Anticommutation bounds for the Kitaev model on a 16-site fragment of the honeycomb lattice

With Pauli matrices X, Y, Z on 16 sites, H is the sum of
−2XᵢXⱼ on i–j = 2–5, 4–7, 6–8, 9–12, 10–11
−3YᵢYⱼ on i–j = 3–4, 5–6, 8–9, 11–14, 12–15, 13–16
−3ZᵢZⱼ on i–j = 1–2, 3–6, 7–9, 8–11, 10–13, 14–15
Bound its lowest eigenvalue E₀.

Bounds are rounded outwards (lower ones down, upper ones up). Percentages come from the printed bounds.

The 17 terms alone give E₀ ≥ −5×2 − 12×3 = −46. If strings P anticommute in pairs, (Σ cP)² = Σ c². Split H into such groups, and add up their minima:
  −2X₂X₅ − 3Z₁Z₂ ≥ −√13
  −2X₄X₇ − 3Y₃Y₄ ≥ −√13
  −2X₆X₈ − 3Y₅Y₆ − 3Z₃Z₆ ≥ −√22
  −2X₉X₁₂ − 3Y₈Y₉ − 3Z₇Z₉ ≥ −√22
  −2X₁₀X₁₁ − 3Y₁₁Y₁₄ − 3Z₈Z₁₁ ≥ −√22
  −3Y₁₂Y₁₅ − 3Z₁₄Z₁₅ ≥ −√18
  −3Y₁₃Y₁₆ − 3Z₁₀Z₁₃ ≥ −√18
So E₀ ≥ −2×√13 − 3×√22 − 2×√18 ≥ −29.768.

From above, take a stabilizer state with Y₃Y₄ = Y₅Y₆ = Y₈Y₉ = Y₁₁Y₁₄ = Y₁₂Y₁₅ = Z₁Z₂ = Z₁₀Z₁₃ = +1. The other 10 terms average 0, as each anticommutes with one of these (X₂X₅ with Y₅Y₆, X₄X₇ with Y₃Y₄, X₆X₈ with Y₅Y₆, X₉X₁₂ with Y₈Y₉, X₁₀X₁₁ with Y₁₁Y₁₄, Y₁₃Y₁₆ with Z₁₀Z₁₃, Z₃Z₆ with Y₃Y₄, Z₇Z₉ with Y₈Y₉, …). So E₀ ≤ −7×3 = −21.

A Lanczos vector on 65,536 states certifies E₀ ≤ −28.33267. Relative to that upper bound, the groups are 5.1% off and the stabilizer state 26%. A moment bound minimizes ⟨H⟩ requiring only ⟨O†O⟩ ≥ 0, for O in the span of 1 and:
  the 48 single Paulis (17 moments after symmetry): no gain over −46
  the 17 terms, knowing only which anticommute (Lovász): E₀ ≥ −29.757, 5.0% off
  the terms, with their true products (131 moments): E₀ ≥ −29.757, 5.0% off
  + all strings on a site or bond (161 moments, 0.1 s): E₀ ≥ −29.757, 5.0% off
  + products of touching terms (309 moments, 0.1 s): E₀ ≥ −28.521, 0.66% off
  + products of any two terms (1713 moments, 2 s): E₀ ≥ −28.3351, 0.0086% off

Uncertified means of each type of term:
term | Lovász | last relaxation | a ground state
XX | 0.491 | 0.425 | 0.424
YY | 0.692 | 0.691 | 0.691
ZZ | 0.688 | 0.648 | 0.647